The mixture A₃B₂ in a two-dimensional trap, with Coulomb forces

Three bosons A of mass 2 and two bosons B of mass 1 move in ℝ², each with p²/2m + ½mx² (ħ = ω = 1). A pair at distance r has V = 1/r for AA, V = 3/r for AB and V = 9/r for BB. E is the ground-state energy.

Bounds, including those on the pairs' levels, are rounded outwards (lower ones down, upper ones up). The gap and its percentage come from the printed numbers.

The total mass is 6 + 2 = 8. Post's identity makes H − 1 a sum of pair terms ½wp² + ½kr² + V, with k = mm′/8 and w = (m + m′)²/(8mm′). Bazley's projection certifies their levels.
pair | number | k | w | √(wk) | first order | level ≥
AA | 3 | 1/2 | 1/2 | 0.5000 | 0.5000 + 1.7725 | 1.6104
AB | 6 | 1/4 | 9/16 | 0.3750 | 0.3750 + 4.3416 | 2.2868
BB | 1 | 1/8 | 1/2 | 0.2500 | 0.2500 + 11.2798 | 3.4607
So E ≥ 1 + 3 × 1.6104 + 6 × 2.2868 + 3.4607 = 23.0127.

The internal kinetic energy of A₃ and B₂ can be reshared, since any normalized mix of pᵢ − P/N, pⱼ − P′/N′ and two species' relative momentum is conjugate to r, with P and P′ their total momenta. A share s from N bosons of total mass M gives like pairs w = 4s/M, and n unlike pairs √w = Σ√(s(N − 1)²/Mn) + √((M + M′)²/8MM′n). A gives 0.73 (was 3/4) to AA and 0.27 (was 1/4) to AB; B gives 0.74 (was 3/4) to AB and 0.26 (was 1/4) to BB (0.39 s to optimize).
pair | w, rounded down | √(wk) | first order | level ≥
AA | 0.73 × 2/3 ≥ 0.48666 | 0.4933 | 0.4933 + 1.7845 | 1.6051
AB | [√(0.27 × 1/9) + √(0.74 × 1/12) + √(1/9)]² ≥ 0.56982 | 0.3774 | 0.3774 + 4.3276 | 2.2889
BB | 0.26 × 2 ≥ 0.52000 | 0.2550 | 0.2550 + 11.1698 | 3.4649
Now E ≥ 1 + 3 × 1.6051 + 6 × 2.2889 + 3.4649 = 23.0136.

From above take exp(−½Σar²), with a = 0.2 for AA, 0.082 for AB and −0.076 for BB. A pair has ⟨r²⟩ = R and ⟨1/r⟩ = √(π/R), where R is its resistance in a network of conductances a. Modes within A have stiffness 3 × 0.2 + 2 × 0.082 = 0.764 and within B have stiffness 3 × 0.082 − 2 × 0.076 = 0.094. Energies are rounded up.
pair | R | (1/2)a(1/m + 1/m′) | (1/2)kR | ⟨V⟩ | all such pairs
AA | 2/0.764 ≈ 2.618 | 0.1000 | 0.6545 | 1.0955 | 5.5500
AB | (2/3)/0.764 + (1/2)/0.094 + 1/0.4920 ≈ 8.2243 | 0.0615 | 1.0281 | 1.8542 | 17.6628
BB | 2/0.094 ≈ 21.2766 | −0.0760 | 1.3298 | 3.4584 | 4.7122
With the centre of mass, E ≤ 28.9250.

So 23.0136 ≤ E ≤ 28.9250. The gap 5.9114 is 33% of the trial state's Σ|⟨V⟩| = 17.9, and resharing gained little. Gaussians of the unrounded widths overshoot the reshared levels by totals of 0.7136 for AA, 3.7682 for AB and 1.3355 for BB, leaving 0.0941 for the trial state's extra kinetic energy and rounding.

Scaling every V gives:
V for AB | A's share to AB | Post | reshared | upper
0.6/r | 0.24 | 10.641 | 10.641 | 11.740
12/r | 0.25 | 51.338 | 51.338 | 70.000